Raising a lower bound with T1 and T2 operators, a few at a time: 7 electrons in 5 orbitals of Cl···H···Cl with H 1.51 Å from Cl2 and 1.51 Å from Cl3

The reacting complex Cl···H···Cl, with H 1.51 Å from Cl2 and 1.51 Å from Cl3, in a straight line. It lies along z. We keep 7 electrons in 5 localized ROHF/cc-pVDZ orbitals of the doublet, and freeze the other 28. Filled in the mean field: 1 = σ(Cl2–H–Cl3), 2 = px(Cl2), 3 = py(Cl2). Half filled: 4 = pz(Cl2) + pz(Cl3). Empty: 5 = σ*(Cl2–H–Cl3).

Let a_p and b_p remove an up and a down electron from orbital p, and E_pq = a_p†a_q + b_p†b_q. Then H = Σ h_pq E_pq + ½ Σ (pq|rs) (E_pq E_rs − δ_qr E_ps) is defined by these rounded integrals, with h_pq = h_qp and (pq|rs) = (qp|rs) = (rs|pq). Any others are set to zero. That can drop small repulsion integrals, apart from their mean field, which we add to h. With that and the rounding, this H is only a model of the active space. Energies are in millihartree.
h11 = −2868, h22 = −2911, h33 = −2911, h44 = −2446, h55 = −2174, h14 = −437, h15 = 95, h45 = −370
(11|11) = 502, (11|22) = 328, (11|33) = 328, (11|44) = 385, (11|55) = 501, (22|22) = 530, (22|33) = 471, (22|44) = 331, (22|55) = 330, (33|33) = 530, (33|44) = 331, (33|55) = 330, (44|44) = 378, (44|55) = 380, (55|55) = 527
(12|12) = 12, (13|13) = 12, (14|14) = 119, (15|15) = 117, (23|23) = 29, (24|24) = 15, (25|25) = 11, (34|34) = 15, (35|35) = 11, (45|45) = 76
(11|15) = −99, (22|14) = 115, (22|15) = 14, (22|45) = 97, (33|14) = 115, (33|15) = 14, (33|45) = 97, (44|15) = 5, (55|15) = −116
(12|24) = 12, (12|25) = 8, (13|34) = 12, (13|35) = 8, (14|45) = 83, (24|25) = 10, (34|35) = 10

E₀ is the lowest energy of this finite-basis H for 7 electrons with total spin 1/2. ⟨H⟩ is linear in the moments γ_pq = ⟨E_pq⟩ and Γ(pq|rs) = ⟨E_pq E_rs⟩ − δ_qr γ_ps, the spin-free one- and two-electron reduced density matrices (RDMs). As H is real, we can take the state to be real, with γ_pq = γ_qp and Γ(pq|rs) = Γ(rs|pq) = Γ(qp|sr). Minimizing ⟨H⟩ over all values of the moments that meet a chosen set of necessary conditions is a semidefinite program, and gives a lower bound (the variational 2-RDM method, or bootstrap).

Our operators are the excitations E_pq, the triplet excitations M_pq = √6 b_p†a_q, the singlet pairs S_pq = b_q a_p + b_p a_q, the triplet pairs T_pq = √6 a_q a_p, the hole pairs S† and T†, and c_p = √2 a_p and c†. The square roots only clear fractions. Averaging a state over all directions of its spin leaves γ and Γ unchanged, so we always do so, for trial states too. Then γ and Γ determine the averages of our operators' products, through ⟨a_p†a_q⟩ = γ_pq/2, ⟨a_p†b_r†b_s a_q⟩ = [2Γ(pq|rs) + Γ(ps|rq)]/6 and ⟨a_p†a_r†a_s a_q⟩ = [Γ(pq|rs) − Γ(ps|rq)]/6, and the same with a and b exchanged.

The N-representability conditions that we impose are:
- Sum rules, two for the number of electrons and one for the total spin: Σ γ_pp = 7, Σ_r Γ(pq|rr) = 6γ_pq and Σ Γ(pq|qp) = −12.
- The square O†O has ⟨O†O⟩ ≥ 0 for every real combination O of the operators in a chosen basis, so that their moment matrix ⟨A†B⟩ is positive semidefinite. It has a block for each type of operator, and the constant 1 counts as type E. Complete blocks give the P (S, T), Q (S†, T†) and G (E, M) conditions.

For a cubic operator O, the three-body terms cancel in the anticommutator {O†, O} = O†O + OO†, which we take as its square. So ⟨{O†, O}⟩ ≥ 0 is one more condition on the same moments (Erdahl). Cubic operators in the basis get blocks of their own, with entries ⟨{A†, B}⟩. The blocks Ec and Ma hold the products E_pq c_r (spin 1/2) and M_pq a_r (spin 3/2), and if complete they give the T2 condition. Sc and Ta hold S_pq c_r (spin 1/2) and T_pq a_r (spin 3/2), and give T1. Not all are independent, as S_pq c_r + S_qr c_p + S_rp c_q = 0.

This H is small enough to diagonalize, so we do that first. To make a trial state, we take the main kets of the exact lowest state, and optimize and round their amplitudes. This trial state, which we don't normalize, gives an upper bound. In its kets, pq creates the singlet pair a_p†b_q† + a_q†b_p†, pp creates a_p†b_p†, and a lone p creates a_p†.
ψ = 500|11 22 33 4⟩ − 44|22 33 55 4⟩ + 30|22 33 45 1⟩ − 25|14 22 33 5⟩ + 6|11 22 44 5⟩ + 6|11 33 44 5⟩ − 4|11 22 55 4⟩ − 4|11 33 55 4⟩
Its energy is U ≈ −11941.323, and its correlation energy, counted from its first ket, is 24. The orbitals hold 1.97, 2.00, 2.00, 1.00 and 0.03 electrons. By the gap we mean U minus the lower bound, and by a gain or loss a rise or fall of the lower bound. We also use E₀ to judge our progress and decide when to stop.

We start with every linear and quadratic operator in the basis. The bound is then −11943.274.

At each step we look for single operators or small groups that would rule out the current minimizer, and shortlist them, mainly by cheap estimates that use ψ. We try each candidate by solving again, and keep the one that raises the bound most per operator. Those that we show or work through are picked afterwards: the winner, and a sample that favours large gains and violations. Choices are made before rounding, and ties or very near ties are broken arbitrarily. Gains, losses and computed bounds follow from the rounded gaps, so a very small gain or loss shows as zero. Moments, matrix entries, weights and other diagnostics are each rounded from unrounded values, so they can disagree in the last digits, or show as zero when small. Numbers are computed in floating point unless they are called proved. Proved bounds are rounded outwards, and the windows between them come from the printed numbers, as do percentages. By the minimizer we mean the optimal moments, taken near their analytic centre if they aren't unique.

The dual solution is a certificate: it writes ⟨H⟩ as the bound plus nonnegative terms, such as weighted squares. A term's slack is its value in ψ, so the slacks add up to the gap and show where the bound, or ψ, falls short. In a tight certificate, an operator's square can therefore have a large weight only if the operator nearly annihilates ψ. A certificate's split into squares isn't unique, so squares that we quote in different places can come from different splits. If a square averages to −v at the minimizer, forcing it up to zero should raise the bound by about kv²/2, where k is its stiffness. A new operator often gains more than that, since it allows other squares too. One extra solve gives the stiffness of every square: 1/k = gᵀ(∇²Φ)⁻¹g, where g is the gradient of that average with respect to the independent moments, and Φ = −μ Σ log det is the interior-point solver's barrier, summed over the blocks and scalar inequalities, at the central path's point with μ = gap/200.

Step 1. The gap is 1.951. We try 22 candidates, and show 9.
Slack in each block or other part of the certificate, leaving out any that rounds to zero: E 0.88, M 0.52, S 0.09, S† 0.45, T† 0.01.
Terms with most slack, taking at most one from each block: the square of E45 + 0.86 E14 + 0.37 E22 − 1.49 + … with weight 140 has 0.9; the square of M15 − 0.1 M44 − 0.1 M51 − 0.06 M11 + … with weight 156 has 0.5.
(a) The minimizer has Γ(14|41) = −0.980 (−0.968 in ψ; coefficient 119 in ⟨H⟩, counting every term with this moment) and γ44 = 1.007 (1.000 in ψ). For A = S14c5, B = S11c4 and C = S55c4,
⟨{A†, A}⟩ = 4 − 2γ11 − 2γ44 − 2γ55 + 2Γ(11|44) + Γ(11|55) + 2Γ(14|41) + Γ(44|55) = 0.027
⟨{A†, B}⟩ = 2γ15 − 2Γ(11|15) + 2Γ(14|45) = −0.31, ⟨{B†, B}⟩ = 8 − 8γ11 − 4γ44 + 4Γ(11|11) + 4Γ(11|44) = 3.97
⟨{A†, C}⟩ = 2γ15 − 2Γ(14|45) − 2Γ(15|44) − 2Γ(15|55) = 0.31, ⟨{B†, C}⟩ = 4Γ(15|15) = −0.82, ⟨{C†, C}⟩ = 8 − 4γ44 − 8γ55 + 4Γ(44|55) + 4Γ(55|55) = 3.96
So O = A + 0.07B − 0.06C has ⟨{O†, O}⟩ = −0.013, against 0.0017 in ψ.
Adding S11c4, S14c5 and S55c4 would give the enlarged matrix the lowest eigenvalue −0.013, whose eigenvector's square has stiffness 9200, which suggests a gain of 0.78. They gain 0.789, though none of them helps alone.
(b) The minimizer has Γ(14|41) = −0.980 (−0.968 in ψ; coefficient 119 in ⟨H⟩) and Γ(11|55) = 0.011 (0.019 in ψ). For A = E41c5, B = E41c1 and C = E45c5,
⟨{A†, A}⟩ = 2γ44 + Γ(11|55) + 2Γ(14|41) − Γ(44|55) = 0.028
⟨{A†, B}⟩ = Γ(11|15) − Γ(14|45) − Γ(15|44) = 0.156, ⟨{B†, B}⟩ = γ44 + Γ(11|11) − Γ(11|44) = 0.98
⟨{A†, C}⟩ = Γ(14|45) + Γ(15|55) = −0.156, ⟨{B†, C}⟩ = Γ(15|15) = −0.21, ⟨{C†, C}⟩ = γ44 − Γ(44|55) + Γ(55|55) = 1.00
So O = A − 0.1B + 0.1C has ⟨{O†, O}⟩ = −0.010, against 0.0054 in ψ.
Adding E41c1, E41c5 and E45c5 would give eigenvalue −0.012 and stiffness 9000, so we expect 0.65. They gain 0.570, though none of them helps alone.
Gains from other candidates: M14a5, M51a4 and M54a5 → 0.315; M44a5 and M51a5 → 0.056; M54a5 → 0.080; S11c4, S45c1 and S55c4 → 0.234; S11c5 → 0.120; S15c3 and S55c3 → 0.007; T14a5 → 0.032.
We keep S11c4, S14c5 and S55c4. To see why S14c5 and S11c4 go together, note that S14c5|14 22 33 5⟩ = S11c4|11 22 33 4⟩ and S14c5|22 33 45 1⟩ = −0.5 S11c4|11 22 33 4⟩. In ψ, |14 22 33 5⟩, |22 33 45 1⟩ and |11 22 33 4⟩ have amplitudes −25, 30 and 500, so they cancel in S14c5 + 0.08 S11c4. Its square averages to 0.022 in ψ, against 0.051 for S14c5 alone. The new certificate has S11c4 in the square of S14c5 + 0.07 S11c4 − 0.07 S55c4, with weight 86.

Step 2. The gap is 1.162. We try 22 candidates, and show 9.
Terms with most slack: the square of E45 + 0.32 E22 + 0.32 E33 − 1.32 + … with weight 142 has 0.56; the square of M15 − 0.11 M44 + 0.11 M45 − 0.09 M11 + … with weight 155 has 0.33.
The minimizer has Γ(45|45) = −0.008 (0.000 in ψ; coefficient 76 in ⟨H⟩) and γ44 = 1.009 (1.000 in ψ). For A = S55c1, B = S44c1, C = S45c1 and D = S11c4,
⟨{A†, A}⟩ = 8 − 4γ11 − 8γ55 + 4Γ(11|55) + 4Γ(55|55) = 0.0156
⟨{A†, B}⟩ = 4Γ(45|45) = −0.0325, ⟨{B†, B}⟩ = 8 − 4γ11 − 8γ44 + 4Γ(11|44) + 4Γ(44|44) = 0.059
⟨{A†, C}⟩ = −4γ45 + 2Γ(11|45) + 4Γ(45|55) = −0.0013, ⟨{B†, C}⟩ = −4γ45 + 2Γ(11|45) + 4Γ(44|45) = 0.011, ⟨{C†, C}⟩ = 4 − 2γ11 − 2γ44 − 2γ55 + Γ(11|44) + Γ(11|55) + 2Γ(44|55) + 2Γ(45|54) = 0.049
⟨{A†, D}⟩ = −4Γ(15|45) = −0.024, ⟨{B†, D}⟩ = 4γ14 − 4Γ(11|14) − 4Γ(14|44) = −0.001, ⟨{C†, D}⟩ = 2γ15 − 2Γ(11|15) − 2Γ(14|45) − 2Γ(15|44) = 0.36, ⟨{D†, D}⟩ = 8 − 8γ11 − 4γ44 + 4Γ(11|11) + 4Γ(11|44) = 3.96
So O = A + 0.6B − 0.3C + 0.04D has ⟨{O†, O}⟩ = −0.0052, against 0.0039 in ψ.
Adding S44c1, S45c1 and S55c1 would give eigenvalue −0.011 and stiffness 5300, so we expect 0.32. They gain 0.412, and separately they gain 0.011, 0.048 and 0.008.
Other candidates:
add | lowest eigenvector of the enlarged matrix | eigenvalue −v | eigenvector's square in ψ | k | kv²/2 | gain
M14a5, M51a4, M54a5 | M54a5 − 0.04 M14a5 + 0.04 M51a4 | −0.014 | 0.0010 | 1000 | 0.10 | 0.095
M54a5 | M54a5 | −0.0015 | 0.015 | 860 | 0.001 | 0.001
S11c5 | 0.8 S11c5 − 0.6 S14c5 − 0.05 S11c4 + 0.04 S55c4 | −0.0059 | 0.0016 | 3900 | 0.068 | 0.059
S11c5, S45c1 | 0.7 S45c1 + 0.6 S11c5 − 0.5 S14c5 − 0.09 S11c4 + … | −0.010 | 0.0015 | 3600 | 0.18 | 0.220
S15c4 | 0.8 S14c5 + 0.6 S15c4 − 0.06 S55c4 + 0.06 S11c4 | −0.0026 | 0.00046 | 12000 | 0.041 | 0.048
S44c5 | S14c5 − 0.3 S44c5 + 0.07 S11c4 − 0.07 S55c4 | −0.0015 | 0.0010 | 17000 | 0.019 | 0.046
S45c1 | 0.9 S45c1 − 0.4 S14c5 + 0.1 S55c4 − 0.1 S11c4 | −0.0065 | 0.0013 | 2100 | 0.044 | 0.048
T14a5 | T14a5 | −0.0039 | 0.0012 | 4800 | 0.037 | 0.036
We keep S44c1, S45c1 and S55c1. Note that S45c1|22 33 45 1⟩ = S11c4|11 22 33 4⟩ and S45c1|14 22 33 5⟩ = −0.5 S11c4|11 22 33 4⟩. In ψ, |22 33 45 1⟩, |14 22 33 5⟩ and |11 22 33 4⟩ have amplitudes 30, −25 and 500, so they cancel in S45c1 − 0.085 S11c4. Its square averages to 0.024 in ψ, against 0.057 for S45c1 alone. The new certificate has S45c1 in the square of S14c5 − 0.58 S45c1 + 0.39 S55c1 + 0.12 S11c4 + …, with weight 53, and its cross terms with S45c1 supply 62 of the coefficient 119 of Γ(14|41) in ⟨H⟩.

Step 3. The gap is 0.750. We try 22 candidates, and show 10.
Slack by part: E 0.18, M 0.26, S 0.08, S† 0.16, T† 0.02, Sc 0.05.
The minimizer has Γ(11|44) = 1.983 (1.968 in ψ) and Γ(44|55) = 0.041 (0.034 in ψ). For A = M41a5,
⟨{A†, A}⟩ = 3γ44 − 2Γ(11|44) + Γ(11|55) − Γ(14|41) − Γ(15|51) − 2Γ(44|55) − Γ(45|54) = −0.0054
So O = A has ⟨{O†, O}⟩ = −0.0054, against 0.00037 in ψ.
Adding M41a5 would give eigenvalue −0.0054 and stiffness 4100, so we expect 0.060. It gains 0.095.
Other candidates:
add | eigenvector | −v | in ψ | k | kv²/2 | gain
E41c1, E41c5, E45c5 | E41c5 − 0.1 E41c1 + 0.1 E45c5 | −0.00031 | 0.00028 | 19000 | 0.001 | 0.001
M11a4, M51a4, M54a5 | M54a5 + 0.3 M11a4 + 0.03 M51a4 | −0.010 | 0.0029 | 2700 | 0.14 | 0.205
M11a4, M54a5 | 0.9 M54a5 + 0.5 M11a4 | −0.0084 | 0.0018 | 3700 | 0.13 | 0.202
M14a5, M51a4, M54a5 | M54a5 + 0.04 M51a4 − 0.04 M14a5 | −0.013 | 0.0009 | 2100 | 0.18 | 0.275
M14a5, M54a5 | M54a5 − 0.05 M14a5 | −0.0076 | 0.0069 | 1800 | 0.052 | 0.068
M51a4, M54a5 | M54a5 + 0.05 M51a4 | −0.0082 | 0.0069 | 1900 | 0.064 | 0.080
S11c5 | 0.8 S11c5 − 0.4 S14c5 + 0.3 S55c1 + 0.3 S45c1 + … | −0.0052 | 0.0020 | 4800 | 0.065 | 0.074
S44c5 | 0.8 S14c5 − 0.4 S45c1 + 0.3 S55c1 − 0.2 S44c5 + … | −0.0012 | 0.00052 | 36000 | 0.026 | 0.056
T14a5 | T14a5 | −0.0043 | 0.0012 | 7200 | 0.067 | 0.077
We keep M11a4 and M54a5. The new certificate has M11a4 in the square of M54a5 + 0.79 M11a4, with weight 37, and its cross terms with M11a4 supply all of the coefficient 117 of Γ(15|51) in ⟨H⟩.

Step 4. The gap is 0.548. We try 27 candidates, and show 8.
Terms with most slack: the square of M15 − 0.11 M44 − 0.08 M51 − 0.08 M11 + … with weight 144 has 0.19; the square of S22† + S33† + 0.38 S44† + 0.27 S11† + … with weight 43 has 0.09.
For A = M11a4, B = M14a5 and C = M51a4,
⟨{A†, A}⟩ = 3γ11 − 3Γ(11|11) − Γ(11|44) − 2Γ(14|41) = 0.0187
⟨{A†, B}⟩ = 3Γ(11|15) + Γ(14|45) − Γ(15|44) = −0.198, ⟨{B†, B}⟩ = 3γ11 − 2Γ(11|44) − 2Γ(11|55) − Γ(14|41) − Γ(15|51) + Γ(44|55) − Γ(45|54) = 2.94
⟨{A†, C}⟩ = 3γ15 − 3Γ(11|15) − Γ(14|45) − 2Γ(15|44) = 0.191, ⟨{B†, C}⟩ = 3Γ(15|15) = −0.52, ⟨{C†, C}⟩ = 3γ55 + Γ(11|44) − 2Γ(11|55) − Γ(14|41) − Γ(15|51) − 2Γ(44|55) − Γ(45|54) = 2.95
So O = A + 0.06B − 0.05C has ⟨{O†, O}⟩ = −0.0031, against 0.00012 in ψ.
Adding M14a5 and M51a4 would give eigenvalue −0.0053 and stiffness 12000, so we expect 0.17. They gain 0.167, and separately they gain 0.000 and 0.003.
Other candidates:
add | eigenvector | −v | in ψ | k | kv²/2 | gain
M41a5 | M41a5 + … | −0.0047 | 0.00037 | 9700 | 0.11 | 0.075
S11c5 | 0.7 S55c1 + 0.6 S11c5 − 0.4 S14c5 + 0.2 S45c1 + … | −0.0028 | 0.0019 | 12000 | 0.047 | 0.029
S11c5, S22c1, S33c1 | 0.8 S55c1 + 0.4 S45c1 + 0.4 S11c5 − 0.3 S14c5 + … | −0.0069 | 0.0015 | 8800 | 0.21 | 0.207
S11c5, S33c1 | 0.7 S55c1 + 0.5 S11c5 + 0.3 S45c1 − 0.3 S14c5 + … | −0.0046 | 0.0017 | 9400 | 0.10 | 0.086
S22c1, S33c1 | 0.8 S55c1 + 0.5 S45c1 − 0.3 S14c5 + 0.1 S44c1 + … | −0.0054 | 0.0015 | 14000 | 0.20 | 0.173
S22c5 | 0.8 S14c5 − 0.6 S45c1 + 0.1 S11c4 − 0.05 S22c5 + … | −0.00028 | 0.0010 | 330000 | 0.013 | 0.018
S33c5 | 0.8 S14c5 − 0.6 S45c1 + 0.1 S11c4 − 0.05 S33c5 + … | −0.00028 | 0.0010 | 330000 | 0.013 | 0.018
We keep S22c1 and S33c1. The new certificate has S22c1 in the square of S45c1 − 0.91 S14c5 + 0.76 S55c1 + 0.022 S22c1 + …, with weight 24, and its cross terms with S22c1 supply 6.2 of the coefficient 20 of Γ(24|25) in ⟨H⟩.

Step 5. The gap is 0.375. We try 21 candidates, and show 6.
Slack by part: E 0.013, M 0.147, S 0.031, S† 0.048, T† 0.008, Ma 0.050, Sc 0.078.
Terms with most slack: the square of M15 − 0.11 M44 − 0.08 M51 + 0.08 M45 + … with weight 118 has 0.15; the square of S45c1 − 0.97 S14c5 + 0.17 S55c1 + 0.15 S55c4 + … with weight 43 has 0.06.
The minimizer has Γ(44|55) = 0.038 (0.034 in ψ). For A = E41c5, B = E41c1 and C = E45c5,
⟨{A†, A}⟩ = 2γ44 + Γ(11|55) + 2Γ(14|41) − Γ(44|55) = 0.04930
⟨{A†, B}⟩ = Γ(11|15) − Γ(14|45) − Γ(15|44) = 0.1694, ⟨{B†, B}⟩ = γ44 + Γ(11|11) − Γ(11|44) = 0.982
⟨{A†, C}⟩ = Γ(14|45) + Γ(15|55) = −0.1697, ⟨{B†, C}⟩ = Γ(15|15) = −0.173, ⟨{C†, C}⟩ = γ44 − Γ(44|55) + Γ(55|55) = 0.982
So O = A − 0.15B + 0.15C has ⟨{O†, O}⟩ = −0.00046, against 0.00027 in ψ.
Adding E41c1, E41c5 and E45c5 would give eigenvalue −0.00047 and stiffness 35000, so we expect 0.004. They gain 0.005, though none of them helps alone.
Other candidates:
add | eigenvector | −v | in ψ | k | kv²/2 | gain
M14a5, M51a4 | 0.8 M11a4 − 0.7 M54a5 + 0.07 M14a5 − 0.07 M51a4 | −0.0019 | 0.00036 | 12000 | 0.022 | 0.088
M33a4 | 0.8 M54a5 + 0.6 M11a4 + 0.3 M33a4 | −0.00033 | 0.00051 | 14000 | 0.001 | 0.001
M44a5 | 0.8 M54a5 + 0.6 M11a4 − 0.004 M44a5 | −0.000043 | 0.00058 | 1300000 | 0.001 | 0.003
S11c5 | 0.6 S55c1 − 0.5 S14c5 + 0.4 S11c5 + 0.4 S45c1 + … | −0.0015 | 0.0011 | 16000 | 0.018 | 0.034
S33c5 | 0.8 S14c5 − 0.6 S45c1 + 0.1 S11c4 − 0.04 S33c5 + … | −0.00021 | 0.00060 | 410000 | 0.009 | 0.015
We keep M14a5 and M51a4. Note that M11a4|22 33 45 1⟩ = M51a4|11 22 33 4⟩. These kets have amplitudes 30 and 500 in ψ, so they cancel in M11a4 − 0.06 M51a4. Its square averages to 0.0088 in ψ, against 0.021 for M11a4 alone. The new certificate has M51a4 in the square of M54a5 − 0.95 M11a4 + 0.1 M51a4 − 0.1 M14a5, with weight 49, and its cross terms with M51a4 supply 8.7 of the coefficient 10 of Γ(15|44) in ⟨H⟩.

Step 6. The gap is 0.287. We try 24 candidates, and show 8.
(a) The minimizer has γ14 = −0.0016 (0.0000 in ψ; coefficient −874 in ⟨H⟩). For A = S14c5, B = S11c5, C = S11c4 and D = S55c4,
⟨{A†, A}⟩ = 4 − 2γ11 − 2γ44 − 2γ55 + 2Γ(11|44) + Γ(11|55) + 2Γ(14|41) + Γ(44|55) = 0.04981
⟨{A†, B}⟩ = −4γ14 + 4Γ(11|14) + 2Γ(14|55) = 0.00052, ⟨{B†, B}⟩ = 8 − 8γ11 − 4γ55 + 4Γ(11|11) + 4Γ(11|55) = 0.0052
⟨{A†, C}⟩ = 2γ15 − 2Γ(11|15) + 2Γ(14|45) = −0.3376, ⟨{B†, C}⟩ = −4γ45 + 4Γ(11|45) = 0.0210, ⟨{C†, C}⟩ = 8 − 8γ11 − 4γ44 + 4Γ(11|11) + 4Γ(11|44) = 3.927
⟨{A†, D}⟩ = 2γ15 − 2Γ(14|45) − 2Γ(15|44) − 2Γ(15|55) = 0.3365, ⟨{B†, D}⟩ = −4Γ(14|15) = −0.0080, ⟨{C†, D}⟩ = 4Γ(15|15) = −0.686, ⟨{D†, D}⟩ = 8 − 4γ44 − 8γ55 + 4Γ(44|55) + 4Γ(55|55) = 3.93
So O = A − 0.5B + 0.08C − 0.07D has ⟨{O†, O}⟩ = −0.00070, against 0.0015 in ψ.
Adding S11c5 would give eigenvalue −0.0021 and stiffness 21000, so we expect 0.046. It gains 0.053.
(b) The minimizer has Γ(44|55) = 0.038 (0.034 in ψ). For A = E41c5, B = E41c1 and C = E45c5,
⟨{A†, A}⟩ = 2γ44 + Γ(11|55) + 2Γ(14|41) − Γ(44|55) = 0.04893
⟨{A†, B}⟩ = Γ(11|15) − Γ(14|45) − Γ(15|44) = 0.1686, ⟨{B†, B}⟩ = γ44 + Γ(11|11) − Γ(11|44) = 0.983
⟨{A†, C}⟩ = Γ(14|45) + Γ(15|55) = −0.1685, ⟨{B†, C}⟩ = Γ(15|15) = −0.1716, ⟨{C†, C}⟩ = γ44 − Γ(44|55) + Γ(55|55) = 0.981
So O = A − 0.15B + 0.15C has ⟨{O†, O}⟩ = −0.00029, against 0.00027 in ψ.
Adding E41c1, E41c5 and E45c5 would give eigenvalue −0.00028 and stiffness 83000, so we expect 0.003. They gain 0.004, though none of them helps alone.
Gains from other candidates: M22a4 → 0.000; M22a4 and M33a4 → 0.002; M33a4 → 0.000; M44a5 → 0.002; S33c5 → 0.016; S44c5 → 0.037.
We keep S11c5, which takes three electrons from σ(Cl2–H–Cl3) and σ*(Cl2–H–Cl3). Since S11c5 takes an electron from the nearly empty σ*(Cl2–H–Cl3), and its adjoint puts an electron into the nearly full σ(Cl2–H–Cl3), both nearly annihilate ψ, and its square averages to only 0.0021 there. The new certificate has S11c5 in the square of S14c5 − 0.85 S55c1 − 0.68 S45c1 − 0.29 S11c5 + …, with weight 27, and its cross terms with S11c5 supply −51 of the coefficient −198 of Γ(11|15) in ⟨H⟩.

Step 7. The gap is 0.234. We try 23 candidates, and show 8.
(a) The minimizer has Γ(44|55) = 0.0359 (0.0336 in ψ). For A = E41c5, B = E41c1 and C = E45c5,
⟨{A†, A}⟩ = 2γ44 + Γ(11|55) + 2Γ(14|41) − Γ(44|55) = 0.04873
⟨{A†, B}⟩ = Γ(11|15) − Γ(14|45) − Γ(15|44) = 0.1682, ⟨{B†, B}⟩ = γ44 + Γ(11|11) − Γ(11|44) = 0.982
⟨{A†, C}⟩ = Γ(14|45) + Γ(15|55) = −0.1680, ⟨{B†, C}⟩ = Γ(15|15) = −0.1710, ⟨{C†, C}⟩ = γ44 − Γ(44|55) + Γ(55|55) = 0.982
So O = A − 0.15B + 0.15C has ⟨{O†, O}⟩ = −0.00025, against 0.00027 in ψ.
Adding E41c1, E41c5 and E45c5 would give eigenvalue −0.00027 and stiffness 61000, so we expect 0.002. They gain 0.002, though none of them helps alone.
(b) The minimizer has γ14 = −0.0029 (0.0000 in ψ; coefficient −874 in ⟨H⟩). For A = S14c5, B = S44c5, C = S11c4 and D = S55c4,
⟨{A†, A}⟩ = 4 − 2γ11 − 2γ44 − 2γ55 + 2Γ(11|44) + Γ(11|55) + 2Γ(14|41) + Γ(44|55) = 0.04960
⟨{A†, B}⟩ = −4γ14 + 4Γ(14|44) + 2Γ(14|55) = 0.00535, ⟨{B†, B}⟩ = 8 − 8γ44 − 4γ55 + 4Γ(44|44) + 4Γ(44|55) = 0.0100
⟨{A†, C}⟩ = 2γ15 − 2Γ(11|15) + 2Γ(14|45) = −0.3366, ⟨{B†, C}⟩ = −4Γ(14|15) = −0.0066, ⟨{C†, C}⟩ = 8 − 8γ11 − 4γ44 + 4Γ(11|11) + 4Γ(11|44) = 3.931
⟨{A†, D}⟩ = 2γ15 − 2Γ(14|45) − 2Γ(15|44) − 2Γ(15|55) = 0.3358, ⟨{B†, D}⟩ = 4γ45 − 4Γ(44|45) − 4Γ(45|55) = 0.0234, ⟨{C†, D}⟩ = 4Γ(15|15) = −0.684, ⟨{D†, D}⟩ = 8 − 4γ44 − 8γ55 + 4Γ(44|55) + 4Γ(55|55) = 3.930
So O = A − 0.3B + 0.07C − 0.07D has ⟨{O†, O}⟩ = −0.00036, against 0.0010 in ψ.
Adding S44c5 would give eigenvalue −0.0010 and stiffness 38000, so we expect 0.019. It gains 0.031.
Gains from other candidates: M11a5 → 0.001; M22a4 → 0.000; M33a5 → 0.000; M44a5 → 0.004; S22c5 → 0.010; S33c4 → 0.003.
We keep S44c5, which takes three electrons from pz(Cl2) + pz(Cl3) and σ*(Cl2–H–Cl3).

Step 8. The gap is 0.203. We try 22 candidates, and show 6.
Terms with most slack: the square of S45c1 − 0.94 S14c5 + 0.22 S11c5 + 0.2 S55c1 + … with weight 48 has 0.07; the square of M54a5 − 0.76 M11a4 − 0.09 M14a5 + 0.09 M51a4 with weight 65 has 0.06.
add | eigenvector | −v | in ψ | k | kv²/2 | gain
E41c1, E41c5, E45c5 | E41c5 − 0.1 E41c1 + 0.1 E45c5 | −0.00042 | 0.00025 | 83000 | 0.007 | 0.009
M22a4, M33a4 | 0.6 M11a4 − 0.6 M54a5 − 0.3 M22a4 − 0.3 M33a4 + … | −0.00028 | 0.00033 | 79000 | 0.003 | 0.014
M33a4 | 0.7 M54a5 − 0.6 M11a4 + 0.4 M33a4 − 0.07 M14a5 + … | −0.00015 | 0.00039 | 21000 | <0.001 | 0.000
S22c5 | 0.8 S14c5 − 0.4 S45c1 + 0.4 S55c1 − 0.04 S22c5 + … | −0.00017 | 0.00041 | 320000 | 0.005 | 0.009
S22c5, S33c5 | 0.9 S14c5 + 0.3 S55c1 − 0.3 S45c1 + 0.2 S11c5 + … | −0.00049 | 0.00041 | 110000 | 0.013 | 0.020
S33c5 | 0.8 S14c5 − 0.4 S45c1 + 0.4 S55c1 − 0.04 S33c5 + … | −0.00017 | 0.00041 | 320000 | 0.005 | 0.009
We keep S22c5 and S33c5. Since S22c5 takes an electron from the nearly empty σ*(Cl2–H–Cl3), and its adjoint puts an electron into the nearly full px(Cl2), both nearly annihilate ψ, and its square averages to only 0.13 there. The new certificate has S22c5 in the square of S14c5 − 0.88 S45c1 + 0.63 S55c1 − 0.04 S22c5 + …, with weight 41, and its cross terms with S22c5 supply 8.8 of the coefficient 16 of Γ(12|52) in ⟨H⟩.

Step 9. The gap is 0.183. We try 17 candidates, and show 9.
add | eigenvector | −v | in ψ | k | kv²/2 | gain
E41c1, E41c5, E45c5 | E41c5 − 0.1 E41c1 + 0.1 E45c5 | −0.000076 | 0.00025 | 98000 | <0.001 | 0.001
M22a4 | 0.7 M54a5 − 0.7 M11a4 + 0.4 M22a4 − 0.07 M14a5 + … | −0.00014 | 0.00037 | 22000 | <0.001 | 0.000
M22a4, M33a4 | 0.7 M11a4 − 0.6 M54a5 − 0.3 M22a4 − 0.3 M33a4 + … | −0.00026 | 0.00032 | 88000 | 0.003 | 0.013
M22a4, M33a4, M44a5 | 0.7 M54a5 − 0.6 M11a4 + 0.3 M22a4 + 0.3 M33a4 + … | −0.00028 | 0.00039 | 94000 | 0.004 | 0.015
M31a3 | 0.7 M54a5 − 0.7 M11a4 − 0.1 M31a3 − 0.07 M14a5 + … | −0.000010 | 0.00044 | 3100000 | <0.001 | 0.001
M33a4 | 0.7 M54a5 − 0.7 M11a4 + 0.4 M33a4 − 0.07 M14a5 + … | −0.00014 | 0.00037 | 22000 | <0.001 | 0.000
M33a5 | 0.8 M54a5 − 0.6 M11a4 + 0.08 M33a5 − 0.07 M14a5 + … | −0.0000062 | 0.00051 | 2000000 | <0.001 | 0.000
M51a5 | 0.8 M54a5 − 0.6 M11a4 − 0.07 M14a5 − 0.02 M51a5 + … | −0.000026 | 0.00058 | 1900000 | 0.001 | 0.002
S22c4, S33c4 | 0.6 S45c1 + 0.6 S55c1 − 0.4 S14c5 + 0.3 S11c5 + … | −0.000023 | 0.00079 | 910000 | <0.001 | 0.001
We keep M22a4 and M33a4. The new certificate has M22a4 in the square of M54a5 − 0.84 M11a4 + 0.25 M22a4 + 0.25 M33a4 + …, with weight 46.

Step 10. The gap is 0.170. We try 18 candidates, and show 6.
Gains from some candidates: M22a5 and M33a5 → 0.003; M22a5, M33a5 and M44a5 → 0.004; M22a5, M33a5 and M51a5 → 0.004; M33a5 and M44a5 → 0.002; M44a5 → 0.002; S22c4 and S33c4 → 0.001.
A larger group can help where its members can't. So when progress is slow, we may also add many of a block's operators at once, and repeatedly drop those that the certificate needs least. Of the groups along the way that are small enough for one step (never over 14) and keep over 15% of the gain that the pruning starts with, we take the one that gains most per operator. Blocks that are hardly violated or lack fewer than four operators are left out. A dash means that the operators added gain too little to be worth pruning, or that pruning left no such group. In block Ec the pruning starts from only 64 of the missing operators.
block | lowest eigenvalue if complete | missing operators | gain from all | group left by pruning | its gain | per operator
Ec | −0.00079 | 125 | 0.070 | E11c5, E15c1, E15c5, E21c2, E41c1, E41c4, E41c5, E44c1, E45c1, E45c4, E45c5, E51c5, E55c1, E55c5 | 0.023 | 0.0016
Ma | −0.00011 | 44 | 0.007 | M21a2, M31a3, M41a5, M51a5 | 0.005 | 0.0013
We keep E11c5, E15c1, E15c5, E21c2, E41c1, E41c4, E41c5, E44c1, E45c1, E45c4, E45c5, E51c5, E55c1 and E55c5.

Step 11. The gap is 0.147. We try 32 candidates, and show 9.
Terms with most slack: the square of S45c1 − 0.71 S14c5 + 0.21 S11c5 + 0.2 S44c5 + … with weight 64 has 0.039; the square of M11a4 − 0.97 M54a5 − 0.24 M33a4 − 0.17 M22a4 + … with weight 38 has 0.030.
add | eigenvector | −v | in ψ | k | kv²/2 | gain
E11c1 | 0.5 E51c5 + 0.5 E41c5 + 0.4 E55c1 − 0.09 E11c1 + … | −0.000012 | 0.000079 | 2800000 | <0.001 | 0.001
E13c3 | 0.6 E41c5 + 0.5 E51c5 + 0.5 E55c1 − 0.025 E13c3 + … | −0.000019 | 0.000077 | 6300000 | 0.001 | 0.002
E22c1 | 0.7 E41c5 + 0.5 E51c5 + 0.4 E55c1 + 0.1 E22c1 + … | −0.000017 | 0.000074 | 2100000 | <0.001 | 0.001
E33c5, E51c1 | 0.6 E15c1 + 0.4 E45c1 + 0.4 E11c5 + 0.3 E55c1 + … | −0.000085 | 0.000070 | 320000 | 0.001 | 0.005
E51c1 | 0.5 E41c5 + 0.4 E15c1 + 0.4 E51c5 − 0.013 E51c1 + … | −0.000048 | 0.000073 | 1700000 | 0.002 | 0.004
M22a5 | 0.7 M54a5 − 0.6 M11a4 + 0.2 M33a4 + 0.2 M22a5 + … | −0.000031 | 0.00045 | 480000 | <0.001 | 0.001
M33a5 | 0.7 M54a5 − 0.6 M11a4 + 0.2 M33a4 + 0.1 M33a5 + … | −0.000022 | 0.00044 | 590000 | <0.001 | 0.001
M44a5 | 0.7 M54a5 − 0.6 M11a4 + 0.2 M33a4 − 0.003 M44a5 + … | −0.000030 | 0.00050 | 1300000 | 0.001 | 0.001
S33c4 | 0.7 S55c1 + 0.5 S14c5 + 0.3 S45c1 + 0.002 S33c4 + … | −0.0000075 | 0.00030 | 1200000 | <0.001 | 0.000
We keep E51c1, which takes two electrons from σ(Cl2–H–Cl3) and puts one into σ*(Cl2–H–Cl3).

Step 12. The gap is 0.143. We try 42 candidates, and show 4.
Slack by part: E 0.005, S 0.026, S† 0.027, T† 0.001, Ec 0.011, Ma 0.029, Sc 0.044.
Gains from some candidates: E11c1, E22c5 and E31c3 → 0.008; E11c1 and E31c3 → 0.006; E33c1 → 0.003; M44a5 → 0.002.
We again add many operators at once and prune them. In block Ec the pruning starts from only 64 of the missing operators.
block | lowest eigenvalue if complete | missing operators | gain from all | group left by pruning | its gain | per operator
Ec | −0.00029 | 110 | 0.043 | E11c1, E11c4, E14c1, E15c4, E33c1, E33c4, E51c4, E52c2, E53c3, E54c4, E54c5, E55c4 | 0.034 | 0.0028
Ma | −0.00011 | 44 | 0.006 | – | – | –
Sc | −0.000038 | 38 | 0.001 | – | – | –
We keep E11c1, E11c4, E14c1, E15c4, E33c1, E33c4, E51c4, E52c2, E53c3, E54c4, E54c5 and E55c4.

With 45 operators added, the bound is −11941.432 and the gap is 0.109. We stop here, after trying two more steps and undoing them, because they gain little per operator. The first one's best candidate, E44c5, would gain only 0.001. Adding many operators at once and pruning them gives no better small group.

To judge what completing one block would gain, we can add up kv²/2 over the negative eigenvectors that it would have at the last minimizer:
block | lowest eigenvalue | Σ kv²/2 | gain
Ec | −0.000084 | 0.003 | 0.009
Ma | −0.000067 | 0.002 | 0.004
Sc | −0.000020 | <0.001 | 0.001
Ta | 0.0013 | 0 | 0.000
Completing every cubic block would leave a gap of 0.095.

The sum-of-squares certificate for the conditions that we chose, rounded to rational numbers and verified in exact arithmetic, proves E₀ ≥ −11941.432. These are some of its main squares:
weight | operator | slack
176 | S11† + 0.17 S44† − 0.16 S15† + 0.09 S55† + … | 0.001
158 | S55 − 0.28 S15 + 0.09 S11 + 0.08 S44 + … | 0.019
56 | E14c1 − 0.9 E54c5 − 0.54 E55c4 + 0.41 E11c4 + … | 0.008
40 | M54a5 − 0.99 M11a4 + 0.18 M33a4 + 0.17 M22a4 + … | 0.034
29 | E15c1 + 0.97 E51c5 + 0.85 E41c5 + 0.76 E55c1 + … | 0.007
27 | S14c5 − 0.94 S45c1 − 0.3 S44c5 + 0.25 S44c1 + … | 0.018
Note that E14c1|11 22 33 4⟩ = −0.5 E11c4|11 22 33 4⟩. So this ket of ψ is annihilated by E14c1 + 0.5 E11c4. Its square averages to 0.059 in ψ, against 2.0 for E14c1 alone.

With the trial state, we have proved −11941.432 ≤ E₀ ≤ −11941.322, a window of 0.110, or 0.46% of ψ's correlation energy. Our earlier diagonalization gave E₀ ≈ −11941.329, so the lower bound is off by 0.103 and the upper by 0.007.